At which order in the interaction does each density-matrix bound fail? Dicyanoacetylene (C₄N₂), (8e, 8o)

The model geometry is linear, with these bond lengths in Å: C1–N1, C4–N2 1.15; C1–C2, C3–C4 1.36; C2–C3 1.22. H is the Coulomb Hamiltonian of 8 electrons in the 8 active orbitals of a ¹Ag CASSCF/cc-pVDZ solution, with 15 inner orbitals (7 ag, 6 b₁u, 1 b₂u, 1 b₃u) kept full. The orbitals listed are the canonical Hartree–Fock orbitals of this H. This finite model is defined by its integrals in double precision, and its lower bounds say nothing about the continuum.

Orbitals (D2h labels; main atomic weights):
1 (b₂g), 2 (b₃g): π(C–N); C1/C4 2p 50%, N 2p 46%
3 (b₂u), 4 (b₃u): π(C–N); N 2p 56%, C1/C4 2p 42%
5 (b₂g), 6 (b₃g): π*(C–N); N 2p 53%, C1/C4 2p 42%
7 (b₂u), 8 (b₃u): π*(C–N); C1/C4 2p 52%, N 2p 43%

The determinant Φ with occupations |22220000⟩ lies at −260.2842 hartree. E is H's lowest singlet eigenvalue, in millihartree (mEh) from there, and −E will be called the correlation energy. Now let F be Φ's Fock operator and H(λ) = F + λ(H − F), with integrals again in double precision. E(λ) is its lowest singlet eigenvalue minus ⟨Φ|H(λ)|Φ⟩. How do the lower bounds on E(λ)/λ² depend on λ?

Energy bounds are rounded outwards (lower ones down, upper ones up). The gaps and percentages that follow come from the printed numbers.

⟨H⟩ is linear in the one- and two-electron density matrices (the moments), so its minimum under conditions that every state obeys is a lower bound, here certified in interval arithmetic. The minimizing moments are called the optimum. With annihilators a, occupations n = a†a and their total N, ⟨B†B⟩ ≥ 0 for any linear combination B of monomials aa (D), a†a† (Q) or a†a (G). For aaa (T1) or a†aa (T2), the three-electron terms cancel in ⟨B†B + BB†⟩ ≥ 0. The moments are spin-invariant, and obey the sum rules ⟨X(N − 8)⟩ = ⟨XS_z⟩ = 0 for X = 1 or a†a.

The orbital energies are −541, −541, −503, −503, 215, 215, 324, 324 mEh. As λ → 0, E/λ² tends to the MP2 energy. In it, moving electrons i,j → a,b gives −c(x² + y² − xy)/Δ, with the repulsion integrals x = (i,a|j,b) and y = (i,b|j,a), the rise Δ in orbital energies, and c = 1, 2 or 4 orderings of the indices. The largest terms are:
1,4 → 5,8: (1,5|4,8) = 81 and (1,8|4,5) = 75, so −4×(81² + 75² − 81×75)/1583 = −15.4
2,3 → 6,7: (2,6|3,7) = −81 and (2,7|3,6) = −75, so −4×(81² + 75² − 81×75)/1583 = −15.4
3,4 → 5,6: (3,5|4,6) = −8 and (3,6|4,5) = −69, so −4×(8² + 69² − 8×69)/1436 = −11.9
1,2 → 5,6: (1,5|2,6) = −67 and (1,6|2,5) = −8, so −4×(67² + 8² − 67×8)/1512 = −10.6
1,3 → 5,7: (1,5|3,7) = 66 and (1,7|3,5) = 8, so −4×(66² + 8² − 66×8)/1583 = −9.8
2,4 → 6,8: (2,6|4,8) = −66 and (2,8|4,6) = −8, so −4×(66² + 8² − 66×8)/1583 = −9.8
3,4 → 7,8: (3,7|4,8) = 66 and (3,8|4,7) = 8, so −4×(66² + 8² − 66×8)/1654 = −9.4
From unrounded integrals, all terms add up to −140.40 (uncertified).

Bounds on E/λ², from above by the numerically exact full-CI state Ψ, with each gap as a share of that correlation energy. Pauli caps each spin orbital at one electron, and – was not solved. At λ = 2 and −1, the lowest state is no longer one that resembles Φ.
λ | weight of Φ | upper | D+Pauli | DQ | DG | DQG | DQG+T1 | DQG+T1+T2
1/32 | 0.99991 | −141.0184 | −146078 (103488%) | −853 (505%) | −144.10 (2.2%) | −142.227 (0.86%) | −141.1774 (0.11%) | –
1/16 | 0.99964 | −141.6369 | −73236 (51607%) | −817 (477%) | −144.76 (2.2%) | −142.858 (0.86%) | −141.8049 (0.12%) | –
1/8 | 0.9986 | −142.8829 | −36818 (25668%) | −754 (428%) | −146.13 (2.3%) | −144.159 (0.89%) | −143.096 (0.15%) | −142.8872 (0.0030%)
1/4 | 0.9940 | −145.4214 | −18618 (12703%) | −656 (351%) | −149.04 (2.5%) | −146.937 (1.0%) | −145.835 (0.28%) | −145.4530 (0.022%)
1/2 | 0.9744 | −150.798 | −9543 (6228%) | −562 (273%) | −155.70 (3.3%) | −153.35 (1.7%) | −152.077 (0.85%) | −151.040 (0.16%)
1 | 0.879 | −164.787 | −5072 (2978%) | −3083 (1771%) | −174.26 (5.7%) | −171.90 (4.3%) | −169.43 (2.8%) | −166.440 (1.0%)
2 | 0.000 | −294.1199 | −2940 (900%) | −2333 (693%) | −296.40 (0.78%) | −296.15 (0.69%) | −294.411 (0.099%) | −294.2648 (0.049%)
−1/2 | 0.9808 | −130.796 | −15204 (11524%) | −4963 (3694%) | −134.41 (2.8%) | −133.51 (2.1%) | −132.252 (1.1%) | −131.088 (0.22%)
−1 | 0.000 | −1136.2201 | −8634 (660%) | −5647 (397%) | −1138.49 (0.20%) | −1138.46 (0.20%) | −1136.2987 (0.0069%) | −1136.2260 (0.00052%)
seconds at λ = 1 | – | – | 0.1 | 0.1 | 0.2 | 0.3 | 0.7 | 3.4

If a gap in E goes as λᵖ, then doubling λ multiplies the gap in E/λ² by 2ᵖ⁻².
conditions | λ | p
D+Pauli | 1/32 to 1/16 | 2 + log₂(73094.3631/145936.9816) = 1.0
DQ | 1/32 to 1/16 | 2 + log₂(675.3631/711.9816) = 1.9
DG | 1/32 to 1/16 | 2 + log₂(3.1231/3.0816) = 2.0
DQG | 1/32 to 1/16 | 2 + log₂(1.2211/1.2086) = 2.0
DQG+T1 | 1/32 to 1/16 | 2 + log₂(0.1680/0.1590) = 2.1
DQG+T1+T2 | 1/8 to 1/4 | 2 + log₂(0.0316/0.0043) = 4.9
To judge by these couplings: D+Pauli fails already at first order; DQ, DG, DQG and DQG+T1 get the second-order (MP2) term wrong; DQG+T1+T2 has an error that falls much faster than λ².

An eigenvalue is the least value of a condition's mean square over B with coefficients of norm 1. These are uncertified, like the moments below (– if above −10⁻⁵).
λ | 1/8 | 1/4 | 1/2 | 1 | 2 | −1/2 | −1
G at the DQ optimum | −0.036 | −0.12 | −0.60 | −3.0 | −3.0 | −3.0 | −3.0
T1 at the DQG optimum | −0.00004 | −0.00021 | −0.0013 | −0.012 | −0.18 | −0.00076 | −0.13
T2 at the DQG optimum | −0.00014 | −0.00056 | −0.0025 | −0.017 | −0.20 | −0.0018 | −0.23

At λ = 1/4, the DQ optimum violates G, for example on orbitals 1, 2, 3, 4 [π(C–N)]. Take B₁ = a†₁↑a₃↑ and B₂ = a†₄↑a₂↑.
rounded mean of | Ψ | DQ
B₁†B₁ = (1−n₁↑)n₃↑ = n₃↑ − n₁↑n₃↑ | 0.001 | −0.002
B₂†B₂ = n₂↑(1−n₄↑) = n₂↑ − n₂↑n₄↑ | 0.001 | −0.002
B₁†B₂ = a†₃↑a₁↑a†₄↑a₂↑ = a†₃↑a†₄↑a₂↑a₁↑ | 0.000 | −0.007
The last column's −0.002 for B₁ is already impossible, and the cross term makes it worse. For B = B₁ + B₂, ⟨B†B⟩ = −0.002 − 0.002 − 2×0.007 = −0.018, against 0.002 in Ψ.

At λ = 1/4, the DQG optimum violates T1, for example on orbitals 1, 2 [π(C–N)] and 5, 6, 7, 8 [π*(C–N)]. Take B₁ = a₈↑a₅↑a₂↓, B₂ = a₈↑a₆↓a₁↑ and B₃ = a₇↓a₅↑a₁↑ (braces are anticommutators).
rounded mean of | Ψ | DQG
{B₁†, B₁} = n₂↓n₅↑n₈↑ + (1−n₂↓)(1−n₅↑)(1−n₈↑) = 1 − n₂↓ − n₅↑ − n₈↑ + n₂↓n₅↑ + n₂↓n₈↑ + n₅↑n₈↑ | 0.00099 | 0.00092
{B₂†, B₂} = n₁↑n₆↓n₈↑ + (1−n₁↑)(1−n₆↓)(1−n₈↑) | 0.00082 | 0.00052
{B₃†, B₃} = n₁↑n₅↑n₇↓ + (1−n₁↑)(1−n₅↑)(1−n₇↓) | 0.00062 | 0.00034
{B₁†, B₂} = [n₈↑ + (1−n₈↑)]a†₂↓a†₅↑a₆↓a₁↑ = a†₂↓a†₅↑a₆↓a₁↑ | 0.00055 | 0.00049
{B₁†, B₃} = [n₅↑ + (1−n₅↑)]a†₂↓a†₈↑a₇↓a₁↑ = a†₂↓a†₈↑a₇↓a₁↑ | −0.00036 | −0.00047
{B₂†, B₃} = [n₁↑ + (1−n₁↑)]a†₆↓a†₈↑a₇↓a₅↑ = a†₆↓a†₈↑a₇↓a₅↑ | 0.00021 | 0.00006
For B = B₁ − B₂ + B₃, the last column gives ⟨B†B + BB†⟩ = 0.00092 + 0.00052 + 0.00034 − 2×0.00049 − 2×0.00047 − 2×0.00006 = −0.00026, against 0.00019 in Ψ.

At λ = 1/4, the DQG optimum violates T2, for example on orbitals 1, 2, 4 [π(C–N)] and 5, 6, 7, 8 [π*(C–N)]. Take B₁ = a†₂↓a₄↑a₁↑, B₂ = a†₆↓a₅↑a₄↑ and B₃ = a†₇↓a₈↑a₄↑.
rounded mean of | Ψ | DQG
{B₁†, B₁} = n₁↑(1−n₂↓)n₄↑ + (1−n₁↑)n₂↓(1−n₄↑) = n₂↓ − n₁↑n₂↓ + n₁↑n₄↑ − n₂↓n₄↑ | 0.00099 | 0.00097
{B₂†, B₂} = n₄↑n₅↑(1−n₆↓) + (1−n₄↑)(1−n₅↑)n₆↓ | 0.00082 | 0.00053
{B₃†, B₃} = n₄↑(1−n₇↓)n₈↑ + (1−n₄↑)n₇↓(1−n₈↑) | 0.00062 | 0.00034
{B₁†, B₂} = −[n₄↑ + (1−n₄↑)]a†₁↑a†₆↓a₅↑a₂↓ = −a†₁↑a†₆↓a₅↑a₂↓ | −0.00055 | −0.00049
{B₁†, B₃} = −[n₄↑ + (1−n₄↑)]a†₁↑a†₇↓a₈↑a₂↓ = −a†₁↑a†₇↓a₈↑a₂↓ | 0.00036 | 0.00047
{B₂†, B₃} = [n₄↑ + (1−n₄↑)]a†₅↑a†₇↓a₈↑a₆↓ = a†₅↑a†₇↓a₈↑a₆↓ | 0.00021 | 0.00006
For B = B₁ + B₂ − B₃, the last column gives ⟨B†B + BB†⟩ = 0.00097 + 0.00053 + 0.00034 − 2×0.00049 − 2×0.00047 − 2×0.00006 = −0.00020, against 0.00019 in Ψ.

At λ = 2, the DQ optimum violates G, for example on orbitals 1, 2 [π(C–N)] and 5, 6 [π*(C–N)]. Take B₁ = a†₁↑a₂↓ and B₂ = a†₅↑a₆↓.
rounded mean of | Ψ | DQ
B₁†B₁ = (1−n₁↑)n₂↓ = n₂↓ − n₁↑n₂↓ | 0.227 | −0.243
B₂†B₂ = (1−n₅↑)n₆↓ = n₆↓ − n₅↑n₆↓ | 0.225 | −0.243
B₁†B₂ = a†₂↓a₁↑a†₅↑a₆↓ = a†₂↓a†₅↑a₆↓a₁↑ | 0.007 | −1.243
The last column's −0.243 for B₁ is already impossible, and the cross term makes it worse. For B = B₁ + B₂, ⟨B†B⟩ = −0.243 − 0.243 − 2×1.243 = −2.972, against 0.466 in Ψ.

At λ = −1, the DG optimum violates Q, for example on orbitals 1, 4 [π(C–N)] and 5, 8 [π*(C–N)]. Take B₁ = a†₄↑a†₄↓, B₂ = a†₈↑a†₈↓, B₃ = a†₁↑a†₁↓ and B₄ = a†₅↑a†₅↓.
rounded mean of | Ψ | DG
B₁†B₁ = (1−n₄↑)(1−n₄↓) = 1 − n₄↑ − n₄↓ + n₄↑n₄↓ | 0.25909 | 0.35864
B₂†B₂ = (1−n₈↑)(1−n₈↓) = 1 − n₈↑ − n₈↓ + n₈↑n₈↓ | 0.27889 | 0.33461
B₃†B₃ = (1−n₁↑)(1−n₁↓) = 1 − n₁↑ − n₁↓ + n₁↑n₁↓ | 0.23570 | 0.32675
B₄†B₄ = (1−n₅↑)(1−n₅↓) = 1 − n₅↑ − n₅↓ + n₅↑n₅↓ | 0.22829 | 0.28296
B₁†B₂ = a₄↓a₄↑a†₈↑a†₈↓ = a†₈↑a†₈↓a₄↓a₄↑ | 0.00071 | 0.08183
B₁†B₃ = a₄↓a₄↑a†₁↑a†₁↓ = a†₁↑a†₁↓a₄↓a₄↑ | 0.24595 | 0.34086
B₁†B₄ = a₄↓a₄↑a†₅↑a†₅↓ = a†₅↑a†₅↓a₄↓a₄↑ | 0.00367 | 0.09594
B₂†B₃ = a₈↓a₈↑a†₁↑a†₁↓ = a†₁↑a†₁↓a₈↓a₈↑ | 0.00348 | 0.08193
B₂†B₄ = a₈↓a₈↑a†₅↑a†₅↓ = a†₅↑a†₅↓a₈↓a₈↑ | 0.24553 | 0.29782
B₃†B₄ = a₁↓a₁↑a†₅↑a†₅↓ = a†₅↑a†₅↓a₁↓a₁↑ | 0.00080 | 0.08774
For B = 23B₁ + 9B₂ − 24B₃ − 10B₄, the last column gives ⟨B†B⟩ = 529×0.35864 + 81×0.33461 + 576×0.32675 + 100×0.28296 + 414×0.08183 − 1104×0.34086 − 460×0.09594 − 432×0.08193 − 180×0.29782 + 480×0.08774 = −0.12241, against 0.00308 in Ψ.

The DQ gap is 308 times the DG gap with repulsion (λ = 1), and 1987 times it with attraction (λ = −1).